Bottom of the lowest band, from local energies, in a hexagonal lattice with space group P31c

A particle in the infinite continuum has H = −∇² + V, where

V = 2.5 C₁ + C₂
C₁ = [sin x − sin y − sin(x − y)] sin z
C₂ = sin(2x − y + 2z) − sin(x − 2y − 2z) − sin(x + y − 2z)

The coordinates are the phases bᵢ·r of the cell's reciprocal basis, so ∇² = ∂x² + ∂x∂y + ∂y² + 0.25∂z², with energies in units of ħ²b₁²/2m. Reciprocal vectors G = (h, j, l) have integer entries, and |G|² = h² + hj + j² + 0.25l². Bound the least energy E₀, which is measured from V's mean.

Bounds are rounded outwards (lower ones down, upper ones up). Percentages come from the printed numbers.

Term by term V ≥ −(2.5×3 + 1×3) = −10.5, and subdividing the cell proves V ≥ v = −8.23. To improve on E₀ ≥ −8.23, write H = (∇ + ∇S)†·(∇ + ∇S) + ε, with S real and periodic. Here ε = V + ∇²S − |∇S|² is the local energy of exp(−S). The first term is nonnegative and annihilates exp(−S), so min ε ≤ E₀ ≤ max ε (Barta).

Build S from C₁ and C₂. Each symmetrized wave C below has −∇²C = tC, so its coefficient in ∇Cᵢ·∇Cⱼ is that in CᵢCⱼ times (tᵢ + tⱼ − t)/2.

wave | t | size at most
C₁ | 1.25 | 3
C₂ | 4 | 3
C₃ = cos x + cos y + cos(x − y) | 1 | 3
C₄ = cos 2z | 1 | 1
C₅ = [sin x − sin y − sin(x − y)] cos z | 1.25 | 3
C₆ = [cos x + cos y + cos(x − y)] cos 2z | 2 | 3
C₇ = cos(2x − y) + cos(x − 2y) + cos(x + y) | 3 | 3
C₈ = [sin x − sin y − sin(x − y)] cos 3z | 3.25 | 3
C₉ = cos 2x + cos 2y + cos(2x − 2y) | 4 | 3
C₁₀ = cos(2x − y + 2z) + cos(x − 2y − 2z) + cos(x + y − 2z) | 4 | 3
C₁₁ = cos(2x − y − 2z) + cos(x − 2y + 2z) + cos(x + y + 2z) | 4 | 3
C₁₂ = [sin 2x − sin 2y − sin(2x − 2y)] cos z | 4.25 | 3
C₁₃ = [cos 2x + cos 2y + cos(2x − 2y)] cos 2z | 5 | 3
C₁₄ = [sin 2x − sin 2y − sin(2x − 2y)] cos 3z | 6.25 | 3
C₁₅ = cos(2x − y − 4z) + cos(x − 2y + 4z) + cos(x + y + 4z) | 7 | 3
C₁₆ = sin(3x − 2y + z) − sin(3x − y + z) + sin(2x − 3y − z) − sin(2x + y − z) − sin(x − 3y − z) + sin(x + 2y − z) | 7.25 | 6
C₁₇ = cos 3x + cos 3y + cos(3x − 3y) | 9 | 3
C₁₈ = sin(3x − 2y + 3z) − sin(3x − y + 3z) + sin(2x − 3y − 3z) − sin(2x + y − 3z) − sin(x − 3y − 3z) + sin(x + 2y − 3z) | 9.25 | 6
C₁₉ = cos(4x − 2y + 4z) + cos(2x − 4y − 4z) + cos(2x + 2y − 4z) | 16 | 3

C₁² = 3/4 − (1/2) C₃ − (3/4) C₄ + (1/2) C₆ + (1/2) C₇ − (1/4) C₉ − (1/4) C₁₀ − (1/4) C₁₁ + (1/4) C₁₃, so |∇C₁|² = 15/16 − (3/8) C₃ − (9/16) C₄ + (1/8) C₆ − (1/8) C₇ + (3/16) C₉ + (3/16) C₁₀ + (3/16) C₁₁ − (5/16) C₁₃
C₁C₂ = (1/2) C₅ − (1/2) C₈ − (1/2) C₁₂ + (1/2) C₁₄ − (1/4) C₁₆ + (1/4) C₁₈, so ∇C₁·∇C₂ = C₅ − (1/2) C₈ − (1/4) C₁₂ − (1/4) C₁₄ + (1/4) C₁₆ − (1/2) C₁₈
C₂² = 3/2 − C₁₅ + C₁₇ − (1/2) C₁₉, so |∇C₂|² = 6 − (1/2) C₁₅ − (1/2) C₁₇ + 2 C₁₉

For S = s₁C₁ + s₂C₂, ε has mean −0.9375 s₁² − 6 s₂², and its terms include C₁ times 2.5 − 1.25 s₁ and C₂ times 1 − 4 s₂.

The coefficients 2 and 0.25 would make ∇²S cancel V. Tuned for a term-by-term estimate, S = 0.25 C₂ gives
ε = −0.375 + 2.5 C₁ + 0.03125 C₁₅ + 0.03125 C₁₇ − 0.125 C₁₉.
The waves add up to at most 8.063 in size, so E₀ ≥ −8.44, which is no better than v.

Tuned for the true minimum, S = 0.83 C₁ + 0.13 C₂ gives
ε = −0.74724375 + 1.4625 C₁ + 0.48 C₂ + 0.2583375 C₃ + 0.38750625 C₄ − 0.2158 C₅ − 0.0861125 C₆ + 0.0861125 C₇ + 0.1079 C₈ − 0.12916875 C₉ − 0.12916875 C₁₀ − 0.12916875 C₁₁ + 0.05395 C₁₂ + 0.21528125 C₁₃ + 0.05395 C₁₄ + 0.00845 C₁₅ − 0.05395 C₁₆ + 0.00845 C₁₇ + 0.1079 C₁₈ − 0.0338 C₁₉.
Subdivision proves −4.78 ≤ ε ≤ 4.6 everywhere.

Since min ε is concave in S, it can be maximized numerically, and then proved by subdivision. The listed waves join S in order of their terms' sizes in the last ε above. The shortfall is measured from the upper end of −3.8303 ≤ E₀ ≤ −3.8302, which Ritz's method and a Schur complement give in 401 fully symmetric functions (the ground state is positive, so it has that symmetry).

waves in S | rounded coefficients of C₁, C₂ | E₀ ≥ | relative shortfall | time
C₁ and C₂ | 0.82, 0.14 | −4.770 | 25% | 0.2 s
+ C₃, C₅ | 0.77, 0.086 | −4.526 | 18% | 0.6 s
+ C₄, C₁₃, C₁₈ | 0.72, 0.081 | −4.207 | 9.8% | 5.4 s
+ C₈, C₉, C₁₀, C₁₁, C₁₆ | 0.94, 0.12 | −4.105 | 7.2% | 0.7 s
+ C₆, C₇, C₁₂, C₁₄, C₁₅, C₁₇, C₁₉ | 0.87, 0.15 | −4.025 | 5.1% | 1.1 s
+ 19 more from the previous row's ε | 1.1, 0.17 | −3.916 | 2.2% | 2.2 s

Add one wave to C₁ and C₂ and optimize again, for six of the 17 others. C₃ with a rounded coefficient of 0.31 gives E₀ ≥ −4.648 (removing 13% of the shortfall), C₅ with −0.28 gives −4.674 (10%), C₉ with −0.038 gives −4.646 (13%), C₁₃ with 0.094 gives −4.607 (17%) and C₁₈ with 0.015 gives −4.577 (21%). C₄ removes little or nothing.

Second-order perturbation theory gives −2.5²×(3/4)/1.25 − 1²×(3/2)/4 ≈ −4.125, which is provably too low, by about 7.7% of |E₀|.